Bazley's projection for a perturbed oscillator in three dimensions

(a) A particle in three dimensions has H = −∇² + V with V = V₀ + P, V₀ = r²/4 and P = 6/(r² + 2) (ħ²/2m = 1). E₀ is its lowest energy. Bound E₀ from below using only matrix elements of 1/P.
(b) As in (a), with V₀ = 4r².

Bounds are rounded outwards (lower ones down, upper ones up). Gaps and percentages come from the rounded numbers as printed.

(a) The ground state has no node, so work among radial states. Here ∇²ψ = ψ″ + 2ψ′/r, with weight r².

With V₀ alone the levels are eₙ = (1/2)(4n + 3), so E₀ ≥ 3/2. As P > 0, Cauchy–Schwarz gives P ≥ Σ|φᵢ⟩(M⁻¹)ᵢⱼ⟨φⱼ| over the first few eigenfunctions, with Mᵢⱼ = (φᵢ, φⱼ/P). This leaves all other levels unmoved. Here 1/P = r²/6 + 1/3. In units of ‖φ₀‖², integrals are averages over e^(−r²/2), with ⟨rⁿ⁺²⟩/⟨rⁿ⟩ = n + 3.

Start with φ₀ = e^(−r²/4):
  M₀₀ = ⟨1/3 + r²/6⟩ = 1/3 + 1/2 = 5/6
The lowest level moves to 3/2 + 6/5 = 27/10, which is under e₁ = 7/2 and so bounds E₀.

Add φ₁ = (1 − r²/3)e^(−r²/4), of energy 7/2 and squared norm 2/3:
  M₀₁ = ⟨1/3 + r²/18 − r⁴/18⟩ = 1/3 + 1/6 − 5/6 = −1/3
  M₁₁ = ⟨1/3 − r²/18 − 2r⁴/27 + r⁶/54⟩ = 1/3 − 1/6 − 10/9 + 35/18 = 1
On this span the operator is diag(e) + M⁻¹diag(‖φ‖²) = [[75/26, 4/13], [6/13, 111/26]]. Its characteristic equation 52E² − 372E + 633 = 0 has no root below 2.7886, which is under e₂ = 11/2 and so bounds E₀.

Add φ₂ = (1 − 2r²/3 + r⁴/15)e^(−r²/4), of energy 11/2 and squared norm 8/15:
  M₀₂ = ⟨1/3 − r²/18 − 4r⁴/45 + r⁶/90⟩ = 1/3 − 1/6 − 4/3 + 7/6 = 0
  M₁₂ = ⟨1/3 − r²/6 − 19r⁴/270 + 11r⁶/270 − r⁸/270⟩ = 1/3 − 1/2 − 19/18 + 77/18 − 7/2 = −4/9
  M₂₂ = ⟨1/3 − 5r²/18 − 4r⁴/135 + r⁶/15 − r⁸/75 + r¹⁰/1350⟩ = 1/3 − 5/6 − 4/9 + 7 − 63/5 + 77/10 = 52/45
On this span the operator is diag(e) + M⁻¹diag(‖φ‖²) = [[2385/814, 156/407, 48/407], [234/407, 3629/814, 120/407], [90/407, 150/407, 4945/814]]. Its characteristic equation 3256E³ − 43836E² + 187514E − 252765 = 0 has no root below 2.7959, which is under e₃ = 15/2 and so bounds E₀.

Upper bound. Take ψ = (2 + r²)φ with φ = e^(−3r²/10), where the prefactor cancels the denominator of P. Averaging over the normalized φ², ⟨rⁿ⁺²⟩/⟨rⁿ⟩ = 5(n + 3)/6, so ⟨r²⟩ = 5/2, ⟨r⁴⟩ = 125/12 and ⟨r⁶⟩ = 4375/72. Then
  norm = ⟨r⁴ + 4r² + 4⟩ = 125/12 + 10 + 4 = 293/12
  kinetic = ⟨9r⁶/25 − 24r⁴/25 + 16r²/25⟩ = 175/8 − 10 + 8/5 = 539/40
  potential = ⟨r⁶/4 + r⁴ + 7r² + 12⟩ = 4375/288 + 125/12 + 35/2 + 12 = 15871/288
and E₀ ≤ (539/40 + 15871/288)/(293/12) = 98759/35160 < 2.8089.

So 2.7959 ≤ E₀ ≤ 2.8089, a gap of 1.0% of the shift that P causes (1.30). Numerically (uncertified) E₀ ≈ 2.79795. On the same scale the lower bounds 1.5000, 2.7000, 2.7886 and 2.7959 miss it by 100%, 7.5%, 0.72% and 0.16%, and the upper by 0.84%.

(b) With V₀ alone the levels are eₙ = 2(4n + 3), so E₀ ≥ 6. Here 1/P = r²/6 + 1/3. In units of ‖φ₀‖², integrals are averages over e^(−2r²), with ⟨rⁿ⁺²⟩/⟨rⁿ⟩ = (n + 3)/4.

Start with φ₀ = e^(−r²):
  M₀₀ = ⟨1/3 + r²/6⟩ = 1/3 + 1/8 = 11/24
The lowest level moves to 6 + 24/11 = 90/11, which is under e₁ = 14 and so bounds E₀.

Add φ₁ = (1 − 4r²/3)e^(−r²), of energy 14 and squared norm 2/3:
  M₀₁ = ⟨1/3 − 5r²/18 − 2r⁴/9⟩ = 1/3 − 5/24 − 5/24 = −1/12
  M₁₁ = ⟨1/3 − 13r²/18 + 4r⁴/27 + 8r⁶/27⟩ = 1/3 − 13/24 + 5/36 + 35/72 = 5/12
On this span the operator is diag(e) + M⁻¹diag(‖φ‖²) = [[438/53, 16/53], [24/53, 830/53]]. Its characteristic equation 53E² − 1268E + 6852 = 0 has no root below 8.2457, which is under e₂ = 22 and so bounds E₀.

Add φ₂ = (1 − 8r²/3 + 16r⁴/15)e^(−r²), of energy 22 and squared norm 8/15:
  M₀₂ = ⟨1/3 − 13r²/18 − 4r⁴/45 + 8r⁶/45⟩ = 1/3 − 13/24 − 1/12 + 7/24 = 0
  M₁₂ = ⟨1/3 − 7r²/6 + 118r⁴/135 + 8r⁶/27 − 32r⁸/135⟩ = 1/3 − 7/8 + 59/72 + 35/72 − 7/8 = −1/9
  M₂₂ = ⟨1/3 − 29r²/18 + 296r⁴/135 − 16r⁶/45 − 128r⁸/225 + 128r¹⁰/675⟩ = 1/3 − 29/24 + 37/18 − 7/12 − 21/10 + 77/40 = 19/45
On this span the operator is diag(e) + M⁻¹diag(‖φ‖²) = [[23166/2801, 912/2801, 192/2801], [1368/2801, 44230/2801, 1056/2801], [360/2801, 1320/2801, 65438/2801]]. Its characteristic equation 2801E³ − 132834E² + 1939372E − 8531352 = 0 has no root below 8.24919, which is under e₃ = 30 and so bounds E₀.

Upper bound. Take ψ = (2 + r²)φ with φ = e^(−5r²/4), where the prefactor cancels the denominator of P. Averaging over the normalized φ², ⟨rⁿ⁺²⟩/⟨rⁿ⟩ = (n + 3)/5, so ⟨r²⟩ = 3/5, ⟨r⁴⟩ = 3/5 and ⟨r⁶⟩ = 21/25. Then
  norm = ⟨r⁴ + 4r² + 4⟩ = 3/5 + 12/5 + 4 = 7
  kinetic = ⟨25r⁶/4 + 15r⁴ + 9r²⟩ = 21/4 + 9 + 27/5 = 393/20
  potential = ⟨4r⁶ + 16r⁴ + 22r² + 12⟩ = 84/25 + 48/5 + 66/5 + 12 = 954/25
and E₀ ≤ (393/20 + 954/25)/7 = 5781/700 < 8.25858.

So 8.24919 ≤ E₀ ≤ 8.25858, a gap of 0.42% of the shift that P causes (2.25). Numerically (uncertified) E₀ ≈ 8.249585. On the same scale the lower bounds 6.00000, 8.18181, 8.24570 and 8.24919 miss it by 100%, 3.0%, 0.17% and 0.018%, and the upper by 0.40%.